Density-matrix bounds for acrolein (H₂CCHCHO) as the C2–C3 bond stretches, (8e, 8o)

The model geometry is planar Cs, with these bond lengths in Å: C1–C2 1.33; C2–C3 1.46; C3–O 1.20; C1–H1 1.08; C1–H2 1.08; C2–H3 1.08; C3–H4 1.11. Angles: C3–C2–C1 122°, O–C3–C2 125°, H3–C2–C1 122°, H1–C1–C2 122°, H2–C1–C2 121°, H4–C3–C2 114°. Dihedrals: O–C3–C2–C1 180°, C3–C2–C1–H1 180°. From there C2–C3 is set to r = 1.2, 1.46, 1.8, 2.1, 2.5, 2.9 and 3.6 Å, the pieces moving rigidly. At each point H is the Coulomb Hamiltonian of 8 electrons in the 8 natural orbitals of a ¹A′ CASSCF/6-31G solution, with 11 inner orbitals (11 a′) kept full. This finite model is defined by its integrals in double precision, and its lower bounds say nothing about the continuum.

Orbitals at 1.46 Å (Cs labels; main atomic weights):
1 (a′): σ(C2–C3); C2 2p 33%, C3 2p 27%, C2 2s 10%
2 (a′): σ(C1–H1); H1 1s 37%, C1 2p 33%
3 (a″): π(C–C, C–O); C3 2p 31%, C2 2p 28%, O 2p 25%
4 (a″): π(C1–C2, C3–O); O 2p 37%, C1 2p 31%, C2 2p 22%
5 (a″): π*(C1–C2, C3–O); C1 2p 35%, C3 2p 25%, O 2p 24%
6 (a″): π*(C–C, C–O); C2 2p 35%, C3 2p 34%, C1 2p 17%
7 (a′): σ*(C1–H1); H1 1s 45%, C1 2p 19%, C1 2s 13%
8 (a′): σ*(C2–C3); C2 2p 25%, C3 2p 19%, C3 2s 16%

E(r) is H's lowest singlet eigenvalue, in millihartree (mEh) from −190.673 hartree. The correlation energy will mean its depth below the restricted Hartree–Fock solution of H that is reached from Φ, the closed-shell determinant of these orbitals with most weight in that state. How do the lower bounds hold up along this path, and do MP2 or coupled cluster fall below them?

Energy bounds are rounded outwards (lower ones down, upper ones up), and MP2, CCSD and CCSD(T) energies towards E. The bounds' gaps, and the percentages that follow, come from the printed numbers.

⟨H⟩ is linear in the one- and two-electron density matrices (the moments), so its minimum under conditions that every state obeys is a lower bound, here certified in interval arithmetic. The minimizing moments are called the optimum. With annihilators a, occupations n = a†a and their total N, ⟨B†B⟩ ≥ 0 for any linear combination B of monomials aa (D), a†a† (Q) or a†a (G). For aaa (T1) or a†aa (T2), the three-electron terms cancel in ⟨B†B + BB†⟩ ≥ 0. The moments are spin-invariant, and obey the sum rules ⟨X(N − 8)⟩ = ⟨XS_z⟩ = 0 for X = 1 or a†a.

Full CI gives the trial state Ψ (¹A′), which is numerically exact, so the gaps below are the lower bounds' own slack.
r | natural occupations | weight of Φ | correlation energy | E ≤
1.2 Å | 1.99 1.98 1.95 1.84 0.17 0.05 0.02 0.01 | 0.88 | 104 | −23.487
1.46 Å | 1.98 1.98 1.93 1.88 0.13 0.06 0.02 0.02 | 0.89 | 108 | −109.201
1.8 Å | 1.98 1.95 1.92 1.90 0.11 0.08 0.05 0.02 | 0.88 | 120 | −79.303
2.1 Å | 1.98 1.91 1.90 1.90 0.10 0.10 0.09 0.02 | 0.85 | 133 | −34.525
2.5 Å | 1.98 1.91 1.90 1.75 0.25 0.10 0.09 0.02 | 0.78 | 158 | 11.075
2.9 Å | 1.98 1.91 1.89 1.53 0.47 0.11 0.09 0.02 | 0.68 | 192 | 35.320
3.6 Å | 1.98 1.91 1.89 1.21 0.79 0.11 0.09 0.02 | 0.54 | 253 | 48.188

Lower bounds, with each gap as a share of the correlation energy:
r | DQ | DQG | DQG+T1 | DQG+T1+T2
1.2 Å | −374 (337%) | −34.65 (11%) | −25.66 (2.1%) | −23.675 (0.18%)
1.46 Å | −836 (673%) | −120.93 (11%) | −111.49 (2.1%) | −109.441 (0.22%)
1.8 Å | −1177 (915%) | −91.63 (10%) | −81.85 (2.1%) | −79.619 (0.26%)
2.1 Å | −1308 (958%) | −47.20 (9.5%) | −37.17 (2.0%) | −34.922 (0.30%)
2.5 Å | −1393 (889%) | −1.38 (7.9%) | 8.43 (1.7%) | 10.642 (0.27%)
2.9 Å | −1443 (770%) | 23.41 (6.2%) | 33.03 (1.2%) | 34.958 (0.19%)
3.6 Å | −1517 (619%) | 37.30 (4.3%) | 46.675 (0.60%) | 47.925 (0.10%)
mean seconds | 0.2 | 0.3 | 0.6 | 4.4

Next is the DQG optimum, uncertified. An eigenvalue is the least value of a condition's mean square over B with coefficients of norm 1 (– if above −10⁻⁵).
r | DQG gap | largest difference from Ψ's occupations | T1 eigenvalue | T2 eigenvalue | gap closed by T1
1.2 Å | 11.163 | 0.0096 | −0.0061 | −0.010 | 81%
1.46 Å | 11.729 | 0.012 | −0.0074 | −0.013 | 80%
1.8 Å | 12.327 | 0.012 | −0.011 | −0.016 | 79%
2.1 Å | 12.675 | 0.012 | −0.014 | −0.021 | 79%
2.5 Å | 12.455 | 0.013 | −0.017 | −0.026 | 79%
2.9 Å | 11.91 | 0.015 | −0.019 | −0.030 | 81%
3.6 Å | 10.888 | 0.017 | −0.023 | −0.033 | 86%

At 1.46 Å, Ψ has the leading weights |22220000⟩ 0.890, |22111100⟩ 0.036, |22202000⟩ 0.032 (digits are occupations of that point's natural orbitals, in order). The DQG optimum violates T1, for example on orbitals 3 [π(C–C, C–O)], 4 [π(C1–C2, C3–O)], 5 [π*(C1–C2, C3–O)] and 6 [π*(C–C, C–O)]. Take B₁ = a₆↓a₆↑a₃↑ and B₂ = a₆↑a₅↑a₄↓ (braces are anticommutators).
rounded mean of | Ψ | DQG
{B₁†, B₁} = n₃↑n₆↑n₆↓ + (1−n₃↑)(1−n₆↑)(1−n₆↓) = 1 − n₃↑ − n₆↑ − n₆↓ + n₃↑n₆↑ + n₃↑n₆↓ + n₆↑n₆↓ | 0.0136 | 0.0092
{B₂†, B₂} = n₄↓n₅↑n₆↑ + (1−n₄↓)(1−n₅↑)(1−n₆↑) | 0.0016 | 0.0013
{B₁†, B₂} = −[n₆↑ + (1−n₆↑)]a†₃↑a†₆↓a₅↑a₄↓ = −a†₃↑a†₆↓a₅↑a₄↓ | 0.0030 | 0.0056
In the last column the cross term's size exceeds the Cauchy–Schwarz limit √(0.0092×0.0013) = 0.0035. For B = B₁ − 2B₂, ⟨B†B + BB†⟩ = 0.0092 + 4×0.0013 − 4×0.0056 = −0.0080, against 0.0080 in Ψ. Alone, this 2×2 block gives E ≥ −120.90, closing 0.3% of the gap.

That optimum also violates T2, for example on orbitals 3 [π(C–C, C–O)], 4 [π(C1–C2, C3–O)], 5 [π*(C1–C2, C3–O)] and 6 [π*(C–C, C–O)]. Take B₁ = a†₅↓a₆↑a₃↑ and B₂ = a†₃↓a₄↑a₃↑.
rounded mean of | Ψ | DQG
{B₁†, B₁} = n₃↑(1−n₅↓)n₆↑ + (1−n₃↑)n₅↓(1−n₆↑) = n₅↓ − n₃↑n₅↓ + n₃↑n₆↑ − n₅↓n₆↑ | 0.0139 | 0.0086
{B₂†, B₂} = n₃↑(1−n₃↓)n₄↑ + (1−n₃↑)n₃↓(1−n₄↑) | 0.0027 | 0.0015
{B₁†, B₂} = [n₃↑ + (1−n₃↑)]a†₃↓a†₆↑a₅↓a₄↑ = a†₃↓a†₆↑a₅↓a₄↑ | −0.0030 | −0.0056
In the last column the cross term's size exceeds the Cauchy–Schwarz limit √(0.0086×0.0015) = 0.0036. For B = B₁ + 2B₂, ⟨B†B + BB†⟩ = 0.0086 + 4×0.0015 − 4×0.0056 = −0.0078, against 0.0127 in Ψ. Alone, this 2×2 block gives E ≥ −120.91, closing 0.2% of the gap.

At 2.1 Å, where the DQG gap is largest in mEh, Ψ has the leading weights |22220000⟩ 0.853, |22020200⟩ 0.040, |21211010⟩ 0.033. The DQG optimum violates T2, for example on orbitals 3 [σ(C2–C3)], 4 [π(C1–C2)], 5 [π*(C1–C2, C3–O)] and 6 [σ*(C2–C3)]. Take B₁ = a†₄↓a₅↑a₃↑ and B₂ = a†₃↓a₆↑a₃↑.
rounded mean of | Ψ | DQG
{B₁†, B₁} = n₃↑(1−n₄↓)n₅↑ + (1−n₃↑)n₄↓(1−n₅↑) = n₄↓ − n₃↑n₄↓ + n₃↑n₅↑ − n₄↓n₅↑ | 0.072 | 0.068
{B₂†, B₂} = n₃↑(1−n₃↓)n₆↑ + (1−n₃↑)n₃↓(1−n₆↑) | 0.005 | 0.000
{B₁†, B₂} = −[n₃↑ + (1−n₃↑)]a†₃↓a†₅↑a₆↑a₄↓ = −a†₃↓a†₅↑a₆↑a₄↓ | −0.016 | −0.022
In the last column B₂ has a mean square of about zero, which by Cauchy–Schwarz leaves no room for such a cross term. For B = B₁ + 3B₂, ⟨B†B + BB†⟩ = 0.068 + 9×0.000 − 6×0.022 = −0.064, against 0.021 in Ψ. Alone, this 2×2 block gives E ≥ −46.71, closing 3.9% of the gap.

That optimum also violates T1, for example on orbitals 3 [σ(C2–C3)], 4 [π(C1–C2)], 5 [π*(C1–C2, C3–O)] and 6 [σ*(C2–C3)]. Take B₁ = a₆↓a₆↑a₄↑ and B₂ = a₆↑a₅↓a₃↑.
rounded mean of | Ψ | DQG
{B₁†, B₁} = n₄↑n₆↑n₆↓ + (1−n₄↑)(1−n₆↑)(1−n₆↓) = 1 − n₄↑ − n₆↑ − n₆↓ + n₄↑n₆↑ + n₄↑n₆↓ + n₆↑n₆↓ | 0.087 | 0.090
{B₂†, B₂} = n₃↑n₅↓n₆↑ + (1−n₃↑)(1−n₅↓)(1−n₆↑) | 0.004 | −0.001
{B₁†, B₂} = −[n₆↑ + (1−n₆↑)]a†₄↑a†₆↓a₅↓a₃↑ = −a†₄↑a†₆↓a₅↓a₃↑ | −0.016 | −0.022
The last column's −0.001 for B₂ is already impossible, and the cross term makes it worse. For B = B₁ + 3B₂, ⟨B†B + BB†⟩ = 0.090 − 9×0.001 − 6×0.022 = −0.051, against 0.027 in Ψ. Alone, this 2×2 block gives E ≥ −46.92, closing 2.2% of the gap.

At 3.6 Å, Ψ has the leading weights |22220000⟩ 0.537, |22202000⟩ 0.345, |22020200⟩ 0.026. The DQG optimum violates T1, for example on orbitals 2 [π(C3–O)], 4 [σ(C2–C3)], 5 [σ*(C2–C3)] and 7 [π*(C3–O)]. Take B₁ = a₇↓a₅↑a₂↑ and B₂ = a₇↑a₄↓a₂↑.
rounded mean of | Ψ | DQG
{B₁†, B₁} = n₂↑n₅↑n₇↓ + (1−n₂↑)(1−n₅↑)(1−n₇↓) = 1 − n₂↑ − n₅↑ − n₇↓ + n₂↑n₅↑ + n₂↑n₇↓ + n₅↑n₇↓ | 0.001 | 0.001
{B₂†, B₂} = n₂↑n₄↓n₇↑ + (1−n₂↑)(1−n₄↓)(1−n₇↑) | 0.003 | 0.000
{B₁†, B₂} = [n₂↑ + (1−n₂↑)]a†₅↑a†₇↓a₇↑a₄↓ = a†₅↑a†₇↓a₇↑a₄↓ | 0.000 | −0.008
In the last column B₂ has a mean square of about zero, which by Cauchy–Schwarz leaves no room for such a cross term. For B = B₁ + B₂, ⟨B†B + BB†⟩ = 0.001 + 0.000 − 2×0.008 = −0.015, against 0.004 in Ψ. Alone, this 2×2 block gives E ≥ 37.45, closing 1.4% of the gap.

MP2, CCSD (iterated from the CISD amplitudes) and CCSD(T) are floating-point values for the same H, on the restricted Hartree–Fock solution that Φ relaxes to. A value below a lower bound is marked with the first rung that shows it. A ? means that the printed bounds do not decide. Unmarked values lie above E.
r | HOMO–LUMO gap (hartree) | MP2 | CCSD | CCSD(T)
1.2 Å | 0.49 | 17.2 | −22.64 | −23.480
1.46 Å | 0.53 | −67.3 | −108.41 | −109.018
1.8 Å | 0.57 | −32.2 | −78.78 | −79.152
2.1 Å | 0.58 | 19.4 | −34.14 | −34.459
2.5 Å | 0.45 | 78.9 | 11.31 | 10.880 ?
2.9 Å | 0.33 | 120.4 | 35.290 ? | 34.49 < DQG+T1+T2
3.6 Å | 0.22 | 149.4 | 47.50 < DQG+T1+T2 | 45.8 < DQG+T1
CCSD(T) is below this H's exact energy at 2.9 Å and 3.6 Å, at 3.6 Å by at least 47.925 − 45.8 = 2.125 mEh (0.84% of the correlation energy). CCSD is below this H's exact energy at 3.6 Å, by at least 47.925 − 47.50 = 0.425 mEh (0.17% of the correlation energy).

One point's lower bound and another's upper bound enclose E(3.6 Å) − E(1.46 Å), which the trial energies put at 157.389.
conditions | at least | at most | width over that
DQG | 37.30 − (−109.201) = 146.501 | 48.188 − (−120.93) = 169.118 | 14%
DQG+T1 | 46.675 − (−109.201) = 155.876 | 48.188 − (−111.49) = 159.678 | 2.4%
DQG+T1+T2 | 47.925 − (−109.201) = 157.126 | 48.188 − (−109.441) = 157.629 | 0.32%
DQG proves that 1.46 Å is the lowest of these points in this orbital space, whereas DQ cannot rule out 1.2 Å, 1.8 Å, 2.1 Å, 2.5 Å, 2.9 Å or 3.6 Å.